Two-electron density-matrix bounds for HNN, (9e, 8o)

The model geometry is Cs, with these bond lengths in Å: N1–N2 1.17; N2–H 1.06. Angle: H–N2–N1 118°. H is the Coulomb Hamiltonian of 9 electrons in the 8 natural orbitals of a ²A′ CASSCF/def2-SVP solution, with 3 inner orbitals (3 a′) kept full. This finite model is defined by its integrals in double precision, and its lower bounds say nothing about the continuum.

Orbitals (Cs labels; main atomic weights):
1 (a′): σ(N1–N2, N2–H); N2 2s 64%, N1 2p 21%
2 (a′): σ(N1–N2); N2 2p 54%, N1 2p 37%
3 (a′): mixed; N2 2p 60%, N1 2p 21%
4 (a″): π(N1–N2); N2 2p 55%, N1 2p 45%
5 (a′): in-plane π*(N1–N2); N1 2p 67%, N2 2p 15%
6 (a″): π*(N1–N2); N1 2p 54%, N2 2p 45%
7 (a′): σ*(N2–H); H 1s 51%, N2 2p 29%
8 (a′): σ*(N1–N2); N2 2p 32%, N1 2p 32%, N1 2s 17%

The determinant Φ with occupations |22221000⟩ and unpaired spins up lies at −109.3233 hartree. E is H's lowest doublet eigenvalue, in millihartree (mEh) from there, and −E will be called the correlation energy. How closely does each positivity condition bound E, and what does it forbid?

Energy bounds are rounded outwards (lower ones down, upper ones up). The gaps and percentages that follow come from the printed numbers, and are rounded down where marked ≥.

⟨H⟩ is linear in the one- and two-electron density matrices (the moments), so its minimum under conditions that every state obeys is a lower bound, here certified in interval arithmetic. The minimizing moments are called the optimum. With annihilators a, occupations n = a†a and their total N, ⟨B†B⟩ ≥ 0 for any linear combination B of monomials aa (D), a†a† (Q) or a†a (G). For aaa (T1) or a†aa (T2), the three-electron terms cancel in ⟨B†B + BB†⟩ ≥ 0. With S_z = S = 1/2, the sum rules are ⟨X(N↑ − 5)⟩ = ⟨X(N↓ − 4)⟩ = ⟨XS₊⟩ = 0 for X = 1 or a†a. They fix 10 ↑↑, 20 ↑↓ and 6 ↓↓ electron pairs, and 3, 12 and 6 hole pairs. The 1,596 distinct moments fill blocks of these sizes.
operators | A′ | A″
D, Q, ΔS_z = 0 | 40 | 24
D, Q, ΔS_z = ±1 | 16 | 12
G, ΔS_z = 0 | 80 | 48
G, ΔS_z = ±1 | 40 | 24
T1, ΔS_z = ±1/2 | 120 | 104
T1, ΔS_z = ±3/2 | 26 | 30
T2, ΔS_z = ±1/2 | 408 | 328
T2, ΔS_z = ±3/2 | 120 | 104

H couples Φ by V = 184 mEh to a function with occupations |22201200⟩ that lies Δ = 887 above it, so those two alone reach about Δ/2 − √(V² + Δ²/4) = −37. Full CI (1,204 ²A′ functions) gives a state Ψ with the leading weights |22221000⟩ 0.929, |22201200⟩ 0.021, |22112100⟩ 0.0077, |21211101⟩ 0.0069, |22121010⟩ 0.0039, |22021020⟩ 0.0038 and occupations 1.988, 1.977, 1.968, 1.928, 1.014, 0.074, 0.028, 0.021. Ψ proves E ≤ −130.971 and is numerically exact, so a lower bound's gap to that is its own slack. Among cheaper upper bounds, CISD (148 functions) gives −122.7, CISDT (504 functions) gives −124.9 and CISDTQ (936 functions) gives −130.795, with excitations counted by orbital occupations.

In the ladder, Pauli caps each spin orbital at one electron. An eigenvalue is the least value of a condition's mean square over B with coefficients of norm 1, and the last column has those below −10⁻⁵ of the next two conditions, at each optimum.
conditions | E ≥ | gap | gap over −E | seconds | eigenvalues
D | −6619 | 6488.029 | 4954% | 3.1 | Q −3.4, G −16
D+Pauli | −4317 | 4186.029 | 3196% | 1.9 | Q −1.0, G −6.2
DQ | −857 | 726.029 | 554% | 2.6 | G −1.4, T1 −0.33
DG | −158.5 | 27.529 | 21% | 4.3 | Q −0.037, T1 −0.032
DQG | −147.12 | 16.149 | 12% | 3.2 | T1 −0.0082, T2 −0.011
DQG+T1 | −137.61 | 6.639 | 5.1% | 6.9 | T2 −0.0028
DQG+T2 | −131.580 | 0.609 | 0.46% | 38 | T1 −0.00001
DQG+T1+T2 | −131.580 | 0.609 | 0.46% | 48 | –

D alone lets orbital 1 [σ(N1–N2, N2–H)] hold 3.79 electrons, and Pauli closes 35% of the D gap.

The D+Pauli optimum violates Q, for example on orbitals 2 [σ(N1–N2)] and 3 [mixed]. For B = a†₂↑a†₃↑, B†B = (1−n₂↑)(1−n₃↑) = 1 − n₂↑ − n₃↑ + n₂↑n₃↑ has the rounded mean 0.000 in Ψ, but −0.859 in that optimum. In all, Q closes 83% of the D+Pauli gap. Imposing this inequality alone gives E ≥ −4295, or 0.6% of the gain from Q. All of Q on these 2 orbitals gives E ≥ −4238, or 2.3% of that gain.

The DQ optimum violates G, for example on orbitals 2 [σ(N1–N2)], 4 [π(N1–N2)], 6 [π*(N1–N2)] and 8 [σ*(N1–N2)]. Take B₁ = a†₆↓a₄↓, B₂ = a†₄↑a₆↑ and B₃ = a†₂↓a₈↓.
rounded mean of | Ψ | DQ
B₁†B₁ = n₄↓(1−n₆↓) = n₄↓ − n₄↓n₆↓ | 0.963 | 0.829
B₂†B₂ = (1−n₄↑)n₆↑ = n₆↑ − n₄↑n₆↑ | 0.036 | 0.155
B₃†B₃ = (1−n₂↓)n₈↓ = n₈↓ − n₂↓n₈↓ | 0.008 | 0.118
B₁†B₂ = a†₄↓a₆↓a†₄↑a₆↑ = a†₄↑a†₄↓a₆↓a₆↑ | −0.145 | −0.369
B₁†B₃ = a†₄↓a₆↓a†₂↓a₈↓ = −a†₂↓a†₄↓a₈↓a₆↓ | −0.036 | −0.305
B₂†B₃ = a†₆↑a₄↑a†₂↓a₈↓ = −a†₂↓a†₆↑a₈↓a₄↑ | 0.010 | −0.035
For B = B₁ + B₂ + B₃, the last column gives ⟨B†B⟩ = 0.829 + 0.155 + 0.118 − 2×0.369 − 2×0.305 − 2×0.035 = −0.316, against 0.665 in Ψ. In all, G closes 98% of the DQ gap. Imposing this 3×3 block alone gives E ≥ −847, or 1.4% of the gain from G. All of G on these 4 orbitals gives E ≥ −748, or 15% of that gain.

The DG optimum violates Q, for example on orbitals 4 [π(N1–N2)] and 6 [π*(N1–N2)]. For B = a†₄↑a†₆↑, B†B = (1−n₄↑)(1−n₆↑) = 1 − n₄↑ − n₆↑ + n₄↑n₆↑ has the mean 0.001 in Ψ, but −0.006 in that optimum. In all, Q closes 41% of the DG gap. Imposing this inequality alone gives E ≥ −158.2, or 2.6% of the gain from Q. All of Q on these 2 orbitals gives E ≥ −157.9, or 5.3% of that gain.

The DQG optimum violates T1, for example on orbitals 3 [mixed], 5 [in-plane π*(N1–N2)] and 7 [σ*(N2–H)]. For B = a₇↓a₅↓a₃↓ (braces are anticommutators), {B†, B} = n₃↓n₅↓n₇↓ + (1−n₃↓)(1−n₅↓)(1−n₇↓) = 1 − n₃↓ − n₅↓ − n₇↓ + n₃↓n₅↓ + n₃↓n₇↓ + n₅↓n₇↓ has the mean 0.0007 in Ψ, but −0.0019 in that optimum. In all, T1 closes 59% of the DQG gap. Imposing this inequality alone gives E ≥ −147.07, or 0.5% of the gain from T1. All of T1 on these 3 orbitals gives E ≥ −147.04, or 0.8% of that gain.

The DQG optimum violates T2, for example on orbitals 3 [mixed], 4 [π(N1–N2)], 5 [in-plane π*(N1–N2)], 6 [π*(N1–N2)] and 7 [σ*(N2–H)]. Take B₁ = a†₄↑a₇↓a₅↓ and B₂ = a†₆↑a₇↓a₃↓.
rounded mean of | Ψ | DQG
{B₁†, B₁} = (1−n₄↑)n₅↓n₇↓ + n₄↑(1−n₅↓)(1−n₇↓) = n₄↑ − n₄↑n₅↓ − n₄↑n₇↓ + n₅↓n₇↓ | 0.9410 | 0.9382
{B₂†, B₂} = n₃↓(1−n₆↑)n₇↓ + (1−n₃↓)n₆↑(1−n₇↓) | 0.0081 | 0.0047
{B₁†, B₂} = −[n₇↓ + (1−n₇↓)]a†₅↓a†₆↑a₄↑a₃↓ = −a†₅↓a†₆↑a₄↑a₃↓ | −0.0690 | −0.0814
In the last column the cross term's size exceeds the Cauchy–Schwarz limit √(0.9382×0.0047) = 0.0664. For B = B₁ + 9B₂, ⟨B†B + BB†⟩ = 0.9382 + 81×0.0047 − 18×0.0814 = −0.1463, against 0.3551 in Ψ. In all, T2 closes 96% of the DQG gap. Imposing this 2×2 block alone gives E ≥ −147.10, or 0.1% of the gain from T2. All of T2 on these 5 orbitals gives E ≥ −145.87, or 8.0% of that gain.

The DQG+T1 optimum violates T2, for example on orbitals 1 [σ(N1–N2, N2–H)], 2 [σ(N1–N2)], 4 [π(N1–N2)] and 6 [π*(N1–N2)]. Take B₁ = a†₆↓a₄↑a₁↑, B₂ = a†₄↓a₆↑a₁↑, B₃ = a†₂↓a₆↑a₄↑ and B₄ = a†₁↓a₆↑a₄↑.
rounded mean of | Ψ | DQG+T1
{B₁†, B₁} = n₁↑n₄↑(1−n₆↓) + (1−n₁↑)(1−n₄↑)n₆↓ = n₆↓ + n₁↑n₄↑ − n₁↑n₆↓ − n₄↑n₆↓ | 0.949803 | 0.946717
{B₂†, B₂} = n₁↑(1−n₄↓)n₆↑ + (1−n₁↑)n₄↓(1−n₆↑) | 0.026173 | 0.028389
{B₃†, B₃} = (1−n₂↓)n₄↑n₆↑ + n₂↓(1−n₄↑)(1−n₆↑) | 0.001049 | 0.001762
{B₄†, B₄} = (1−n₁↓)n₄↑n₆↑ + n₁↓(1−n₄↑)(1−n₆↑) | 0.001479 | 0.001538
{B₁†, B₂} = −[n₁↑ + (1−n₁↑)]a†₄↑a†₄↓a₆↓a₆↑ = −a†₄↑a†₄↓a₆↓a₆↑ | 0.144966 | 0.150223
{B₁†, B₃} = [n₄↑ + (1−n₄↑)]a†₁↑a†₂↓a₆↓a₆↑ = a†₁↑a†₂↓a₆↓a₆↑ | 0.007934 | 0.009291
{B₁†, B₄} = [n₄↑ + (1−n₄↑)]a†₁↑a†₁↓a₆↓a₆↑ = a†₁↑a†₁↓a₆↓a₆↑ | −0.025283 | −0.035042
{B₂†, B₃} = −[n₆↑ + (1−n₆↑)]a†₁↑a†₂↓a₄↓a₄↑ = −a†₁↑a†₂↓a₄↓a₄↑ | 0.001042 | 0.001246
{B₂†, B₄} = −[n₆↑ + (1−n₆↑)]a†₁↑a†₁↓a₄↓a₄↑ = −a†₁↑a†₁↓a₄↓a₄↑ | −0.004205 | −0.006084
{B₃†, B₄} = −[n₄↑n₆↑ − (1−n₄↑)(1−n₆↑)]a†₁↓a₂↓ = (1 − n₄↑ − n₆↑)a†₁↓a₂↓ | −0.000515 | −0.000908
For B = B₁ + 8B₂ + 22B₃ + 62B₄, the last column gives ⟨B†B + BB†⟩ = 0.946717 + 64×0.028389 + 484×0.001762 + 3844×0.001538 + 16×0.150223 + 44×0.009291 − 124×0.035042 + 352×0.001246 − 992×0.006084 − 2728×0.000908 = −0.078103, against 3.141831 in Ψ. In all, T2 closes 91% of the DQG+T1 gap. Imposing this 4×4 block alone gains next to nothing. All of T2 on these 4 orbitals gains next to nothing.

The optima's moments, here and above, are uncertified. In this selection, n with no arrow counts both spins, and S is an orbital's spin.
rounded mean of | Ψ | DQG+T1+T2 | DQG+T1 | DQG | DQ
n₁ | 1.988 | 1.988 | 1.987 | 1.981 | 1.846
n₂ | 1.977 | 1.977 | 1.974 | 1.972 | 1.716
n₃ | 1.968 | 1.967 | 1.964 | 1.963 | 1.714
n₄ | 1.928 | 1.928 | 1.922 | 1.919 | 1.670
n₅ | 1.014 | 1.015 | 1.016 | 1.011 | 0.975
n₆ | 0.074 | 0.074 | 0.084 | 0.097 | 0.425
n₇ | 0.028 | 0.029 | 0.031 | 0.032 | 0.373
n₈ | 0.021 | 0.022 | 0.023 | 0.025 | 0.279
a†₆↑a†₆↓a₄↓a₄↑ | −0.145 | −0.145 | −0.150 | −0.150 | −0.369
a†₇↑a†₇↓a₃↓a₃↑ | −0.063 | −0.063 | −0.065 | −0.070 | −0.156
a†₈↑a†₈↓a₂↓a₂↑ | −0.050 | −0.050 | −0.055 | −0.059 | −0.216
S₄·S₆ | −0.015 | −0.014 | −0.015 | −0.015 | 0.002
S₂·S₈ | −0.008 | −0.008 | −0.008 | −0.008 | 0.004

So −131.580 ≤ E ≤ −130.971. CISD provably holds at least 122.7/147.12 ≥ 83.4% of the correlation energy by DQG, and 122.7/131.580 ≥ 93.2% by DQG+T1+T2.